A quantum Hall bilayer at total filling 1 of the lowest Landau level, with bare Coulomb repulsion

Spin-polarized electrons, half in each of two infinite planes, are confined to the lowest Landau level, at total filling ν = 1, with no tunnelling. Lengths are in magnetic lengths ℓ, and energies in e²/ℓ. The pair potential is v(r) = 1/r, with transform v̂(k) = 2π/k. Between the layers it is v_o = v(√(r² + d²)), for separations d = 0.4, 1.5 and 5. We bound ε, the least interaction energy per particle less the uniform mean field, in this projected model.

Bounds are rounded outwards: lower ones and their terms down, and upper ones (the trial states' energies) up. Gaps and percentages come from the printed numbers.

A particle has on average aₘ ≥ 0 partners of relative angular momentum m in its own layer, and bₘ ≥ 0 in the other. The guiding centres Rⱼ have three nonnegative structure factors s = ⟨|Σⱼσⱼ exp(ik·Rⱼ)|²⟩/N, averaged over angles. In s₊, σ = 1 and the mean density's peak is removed; in s₋, σ = ±1 by layer; and in sₓ, σ flips the layer. With [f] = ∫s f exp(−x/2) dx, x = k² and Laguerre's Lₘ(x),

aₘ = 1 − 2(−1)ᵐ + ([Lₘ]₊ + [Lₘ]₋)/2, bₘ = 1 + ([Lₘ]₊ − [Lₘ]₋)/2, [Lₘ]ₓ = (−1)ᵐ(2 − bₘ).

The last relation holds because swapping a pair's labels is, by the statistics, swapping its positions. Likewise aₘ = 0 for even m. With U_± = (v̂ ± v̂_o)/(8π), ε = ε₀ + ([U₊]₊ + [U₋]₋)/2, where ε₀ = −½∫(U₊ + U₋) exp(−x/2) dx = −0.62666, rounded down. Since s ≥ 0, any W ≤ U has [W] ≤ [U], and any Y ≥ 0 has [Y] ≥ 0. A certificate is a W whose moment the constraints bound from below. Interval arithmetic proves each inequality for all x > 0.

d = 0.4.
W₊ = 0.0765L₀ + 0.00155L₁ = 0.07805 − 0.00155x ≤ U₊
W₋ = 0.0778L₀ + 0.00305L₁ = 0.08085 − 0.00305x ≤ U₋
Y = 0.0016L₀ − 0.0015L₁ = 0.0001 + 0.0015x ≥ 0

x | 0.5 | 1 | 2 | 4 | 7 | 10 | 15
U₊ | 0.6200 | 0.4176 | 0.2772 | 0.1812 | 0.1273 | 0.1014 | 0.0783
W₊ | 0.0773 | 0.0765 | 0.0750 | 0.0719 | 0.0672 | 0.0626 | 0.0548
U₋ | 0.0871 | 0.0824 | 0.0764 | 0.0688 | 0.0617 | 0.0567 | 0.0508
W₋ | 0.0793 | 0.0778 | 0.0748 | 0.0687 | 0.0595 | 0.0504 | 0.0351
Y | 0.0009 | 0.0016 | 0.0031 | 0.0061 | 0.0106 | 0.0151 | 0.0226

So [W₊]₊ + [W₋]₋ − [Y]ₓ = 0.2932 − 0.1561ν + 0.0003b₀ + 0.0046a₁, and ε ≥ −0.62666 + 0.06855 = −0.55811.

d = 1.5.
W₊ = 0.1525L₀ + 0.0105L₁ = 0.163 − 0.0105x ≤ U₊
W₋ = 0.1565L₀ + 0.0135L₁ = 0.17 − 0.0135x ≤ U₋
Y = 0.004L₀ − 0.003L₁ = 0.001 + 0.003x ≥ 0

x | 0.5 | 1 | 2 | 4 | 7 | 10 | 15
U₊ | 0.4760 | 0.3058 | 0.1980 | 0.1312 | 0.0963 | 0.0797 | 0.0647
W₊ | 0.1578 | 0.1525 | 0.1420 | 0.1210 | 0.0895 | 0.0580 | 0.0055
U₋ | 0.2311 | 0.1942 | 0.1556 | 0.1188 | 0.0927 | 0.0784 | 0.0644
W₋ | 0.1633 | 0.1565 | 0.1430 | 0.1160 | 0.0755 | 0.0350 | −0.0325
Y | 0.0025 | 0.0040 | 0.0070 | 0.0130 | 0.0220 | 0.0310 | 0.0460

So [W₊]₊ + [W₋]₋ − [Y]ₓ = 0.556 − 0.326ν + 0.024a₁, and ε ≥ −0.6267 + 0.1150 = −0.5117.

d = 5.
W₊ = 0.1715L₀ + 0.016L₁ = 3/16 − 0.016x ≤ U₊
W₋ = 0.1725L₀ + 0.016L₁ = 0.1885 − 0.016x ≤ U₋
Y = 0.001L₀ ≥ 0

x | 0.5 | 1 | 2 | 4 | 7 | 10 | 15
U₊ | 0.3639 | 0.2517 | 0.1769 | 0.1250 | 0.0945 | 0.0791 | 0.0645
W₊ | 0.1795 | 0.1715 | 0.1555 | 0.1235 | 0.0755 | 0.0275 | −0.0525
U₋ | 0.3432 | 0.2483 | 0.1766 | 0.1250 | 0.0945 | 0.0791 | 0.0645
W₋ | 0.1805 | 0.1725 | 0.1565 | 0.1245 | 0.0765 | 0.0285 | −0.0515
Y | 0.0010 | 0.0010 | 0.0010 | 0.0010 | 0.0010 | 0.0010 | 0.0010

So [W₊]₊ + [W₋]₋ − [Y]ₓ = 0.622 − 0.375ν + 0.032a₁, and ε ≥ −0.6267 + 0.1235 = −0.5032.

Upper bounds come from Hartree–Fock states. In a coherent one every electron is in the layers' even superposition, and in a staggered one each layer has its own shifted copy of the pattern.

State | d = 0.4 | d = 1.5 | d = 5
coherent uniform occupation | −0.5472 | −0.442 | −0.361
staggered stripes | −0.5124 (period 15.1) | −0.438 (period 4.6) | −0.433 (period 4.1)
staggered triangular Wigner crystal | −0.4482 | −0.444 | −0.443
staggered square Wigner crystal | −0.4553 | −0.445 | −0.443

Optimized lower bounds follow, first from the pair constraints up to a given m, and last with one group of them left out.

Constraints | d = 0.4 | d = 1.5 | d = 5 | Time
s ≥ 0 alone | −0.6267 | −0.627 | −0.627 | –
m ≤ 1 | −0.5579 | −0.508 | −0.502 | 0.09 s
m ≤ 3 | −0.5579 | −0.508 | −0.502 | 0.1 s
m ≤ 5 | −0.5557 | −0.506 | −0.502 | 0.2 s
m ≤ 7 | −0.5553 | −0.504 | −0.498 | 0.2 s
m ≤ 11 | −0.5552 | −0.504 | −0.498 | 0.3 s
m ≤ 15 | −0.5552 | −0.504 | −0.498 | 0.5 s
m ≤ 19 | −0.5551 | −0.504 | −0.498 | 0.6 s
m ≤ 19 without the statistics' zeros | −0.5553 | −0.506 | −0.502 | –
m ≤ 18 without aₘ ≥ 0 | −0.5551 | −0.504 | −0.498 | –
m ≤ 19 without bₘ ≥ 0 | −0.5552 | −0.504 | −0.498 | –
m ≤ 19 without sₓ ≥ 0 | −0.5568 | −0.504 | −0.498 | –

With gaps relative to the best trial energy:
At d = 0.4, −0.5551 ≤ ε ≤ −0.5472 (1.4%).
At d = 1.5, −0.504 ≤ ε ≤ −0.445 (13%), so the coherent uniform state (Halperin's 111) isn't the ground state.
At d = 5, −0.498 ≤ ε ≤ −0.443 (12%), so the coherent uniform state (Halperin's 111) isn't the ground state.

The first amplitudes at the relaxations' optima are uncertified, and 0 means under 0.0005.

m | 0 | 1 | 2 | 3 | 4 | 5 | 6 | 7
pseudopotential Vₘ in a layer | 0.886 | 0.443 | 0.332 | 0.277 | 0.242 | 0.218 | 0.200 | 0.186
d = 0.4, Vₘ across | 0.717 | 0.430 | 0.328 | 0.275 | 0.241 | 0.217 | 0.199 | 0.185
d = 0.4, aₘ | 0 | 0.68 | 0 | 2.70 | 0 | 2.61 | 0 | 3.10
d = 0.4, bₘ | 0 | 3.32 | 0 | 1.29 | 0.02 | 1.29 | 0.34 | 0
d = 1.5, Vₘ across | 0.449 | 0.347 | 0.289 | 0.252 | 0.225 | 0.206 | 0.191 | 0.178
d = 1.5, aₘ | 0 | 0.17 | 0 | 4.66 | 0 | 1.47 | 0 | 0
d = 1.5, bₘ | 0.30 | 2.60 | 1.13 | 0 | 0.13 | 0.03 | 2.10 | 1.12
d = 5, Vₘ across | 0.187 | 0.176 | 0.166 | 0.158 | 0.151 | 0.145 | 0.139 | 0.134
d = 5, aₘ | 0 | 0.17 | 0 | 4.64 | 0 | 1.58 | 0 | 0
d = 5, bₘ | 0.44 | 2.29 | 1.24 | 0 | 0 | 0.46 | 1.99 | 1.67